A two-electron InP quantum dot in a magnetic field

Two electrons move in a continuous plane with ħω₀ = 2 meV of parabolic confinement and a perpendicular field of 4 T. InP is modelled by one band with m* = 0.08, dielectric constant 12.5 and |g*| = 1.3, taking 1 hartree = 27211.4 meV and μ_B = 0.057884 meV/T as exact. Is the ground state a singlet or a triplet?

Bounds on ε, on energies and on the fields at which levels change order are rounded outwards (lower ones down, upper ones up). Percentages come from the printed bounds.

In meV, ½ħω_c = 0.057884 × 4/0.08 = 2.89420, ħω = √(2² + 2.89420²) = 3.51801, and the effective hartree is 27211.4 × 0.08/12.5² = 13.9322. So the relative motion is p² + r²/4 + λ/r with λ = √(13.9322/3.51801) = 1.99004. If λ/r raises its lowest level of angular momentum m by ε, the energy is 3.51801(2 + m + ε) − 2.89420m, less 1.3 × 0.057884 × 4 = 0.30100 for the triplets of odd m. Only m ≥ 0 can win.

In the free state, Bazley gives ε ≥ min(λ/⟨r⟩, 2), and first order ε ≤ λ⟨r⟩/(2m + 1). The tangent 1/r ≥ 3/2a − r²/2a³ leaves an oscillator.
m | ⟨r⟩ | Bazley | a | tangent | first order
0 | √(π/2) | 1.587 | 1.8 | 1.6584 + 1(√0.3175 − 1), so 1.221 | 2.495
1 | (3/2)√(π/2) | 1.058 | 2.2 | 1.3568 + 2(√0.6262 − 1), so 0.939 | 1.248
2 | (15/8)√(π/2) | 0.846 | 2.6 | 1.1481 + 3(√0.7736 − 1), so 0.786 | 0.936
3 | (35/16)√(π/2) | 0.725 | 3 | 0.9950 + 4(√0.8526 − 1), so 0.688 | 0.780
4 | (315/128)√(π/2) | 0.645 | 3.3 | 0.9046 + 5(√0.8892 − 1), so 0.619 | 0.682

Now let f be that state times n powers of r. Rayleigh–Ritz gives upper bounds, and the inner projection λ/r ≥ λ|g⟩⟨g|r|g⟩⁻¹⟨g|, on the functions g = (free Hamiltonian − energy)f, gives lower ones.
m | at λ = 0 | simple bounds | n = 8
0 | 7.036 | [12.619, 15.814] | [13.06634, 13.06635]
1 | 7.359 | [11.080, 11.750] | [11.35717, 11.35718]
2 | 8.284 | [11.259, 11.577] | [11.43074, 11.43075]
3 | 8.606 | [11.157, 11.351] | [11.27516, 11.27517]
4 | 9.531 | [11.800, 11.931] | [11.88623, 11.88624]
The tangent at a = 3.5 puts m = 5 above 11.850 even with the Zeeman term, and rises by about 0.46 for each further m. So the ground state is the m = 3 triplet, with the m = 2 singlet 0.15557 to 0.15559 meV higher. Of the listed m, the simple bounds would leave m = 1, 2 and 3 open.

The first five m have these energies at other fields, where a higher m may lie lower.
B (T) | ħω | λ | m = 0 | m = 1 | m = 2 | m = 3 | m = 4
0 | √(4 + 0²) = 2.000 | 2.639 | [8.224, 8.225] | [8.937, 8.938] | [10.341, 10.342] | [11.995, 11.996] | [13.765, 13.766]
1 | √(4 + 0.7236²) = 2.127 | 2.559 | [8.646, 8.647] | [8.620, 8.621] | [9.478, 9.479] | [10.448, 10.449] | [11.688, 11.689]
2 | √(4 + 1.4471²) = 2.4686 | 2.376 | [9.764, 9.765] | [9.105, 9.106] | [9.595, 9.596] | [10.075, 10.076] | [10.989, 10.990]
6 | √(4 + 4.341²) = 4.780 | 1.707 | [16.855, 16.856] | [14.263, 14.264] | [14.127, 14.128] | [13.546, 13.547] | [14.065, 14.066]
8 | √(4 + 5.788²) = 6.124 | 1.508 | [20.745, 20.746] | [17.367, 17.368] | [17.115, 17.116] | [16.197, 16.198] | [16.712, 16.713]
12 | √(4 + 8.683²) = 8.910 | 1.250 | [28.489, 28.490] | [23.714, 23.715] | [23.363, 23.364] | [21.888, 21.889] | [22.502, 22.503]

These selected pairs of levels provably change order:
m | n | between (T) | width/upper end | time
0 and 1 | 2 | 0.84 and 1.14 | 26% | 0.31 s
0 and 1 | 3 | 0.96139 and 0.96149 | 0.010% | 0.26 s
0 and 1 | 4 | 0.96144 and 0.96145 | 0.0010% | 0.24 s
1 and 3 | 8 | 3.79560 and 3.79561 | 0.00026% | 0.26 s
1 and 2 | 8 | 4.56922 and 4.56923 | 0.00022% | 0.26 s